The one-dimensional soft-Coulomb model of O⁶⁺

Two electrons on a continuous line repel by w(r) = 1/√(r² + 0.5625), in atomic units. A nucleus of charge 8 attracts each with v(x) = −8/√(x² + 0.5625). E is the lowest singlet, and E′ the lowest triplet.

Bounds, including those on v and orbital energies, are rounded outwards (lower ones down, upper ones up). Gaps come from the printed numbers.

Cutting the line at ±4 with Neumann conditions can only lower E, and v ≥ −1.966 outside. With one or two electrons out there, their repulsion dropped and the rest bounded as below, the energy is at least −8.879 − 1.966 = −10.845 or −2 × 1.966 = −3.932. So a lower bound for |x| < 4 holds on the whole line, up to −10.845.

At the nucleus, v(0) = −32/3. Inside the cuts, orbitals 1 to 3 have energies of at least −8.879, −6.011, −4.248. Dropping w gives E ≥ −2 × 8.879 = −17.758.

A preliminary trial state gives E ≤ −16.63. Bazley's inequality w ≥ P[P(w + c)⁻¹P]⁻¹P − c holds for any projection P and shift c > 0. If P keeps the orbital products with energy under the cutoff −16.63 + c, all others stay at or above −16.63, and a finite matrix gives the bound. For the orbitals (1,1) alone, ⟨w⟩ ≈ 1.124 would become 1/0.2431 − 3 ≈ 1.114 at c = 3. The cutoff −13.63 keeps (1,1) and (1,2), where 1/(w + 3) ≈ [[0.243, 0], [0, 0.247]]. From unrounded entries and orbital energies, H becomes [[−16.643, 0], [0, −13.845]], which gives −16.643. The final trial state's main configurations in the first eight orbitals have these uncertified weights.
orbitals | energy | in that matrix's lowest state | in the final trial state
(1,1) | −2 × 8.879 = −17.758 | 1.0000 | 0.9986
(1,3) | −8.879 − 4.248 = −13.127 | left out | 0.0008
(2,2) | −2 × 6.011 = −12.022 | left out | 0.0005
all others | – | under 0.0005 | 0.0001

Rayleigh–Ritz with walls at ±4 gives upper bounds, and gaps are relative to w's effect, 1.12.
c | cutoff | Neumann states | lower | upper | gap | time
3 | −13.63 | 2 | −16.643 | −16.632 | 0.98% | 30 ms
5 | −11.63 | 5 | −16.6403 | −16.6384 | 0.17% | 30 ms
10 | −6.63 | 19 | −16.63967 | −16.63936 | 0.028% | 40 ms
15 | −1.63 | 47 | −16.639611 | −16.639546 | 0.0058% | 40 ms
30 | 13.37 | 132 | −16.6395971 | −16.6395938 | 0.00029% | 30 ms
So −16.6395971 ≤ E ≤ −16.6395938. Removing one electron leaves O⁷⁺ in [−8.87840, −8.87839], costing 7.7611938 to 7.7612071.

The same method encloses the other state.
state | bound without w (inside the cuts) | main orbitals and weight | lower | upper | minus E
lowest triplet | −14.890 | (1,2), over 99% | −14.066621 | −14.066608 | [2.5729728, 2.5729891]

Heavier nuclei give:
nuclear charge | E | E′ − E
9 | [−19.04068, −19.04067] | [2.82505, 2.82507]
10 | [−21.45644, −21.45643] | [3.06459, 3.06462]
12 | [−26.32364, −26.32363] | [3.51251, 3.51253]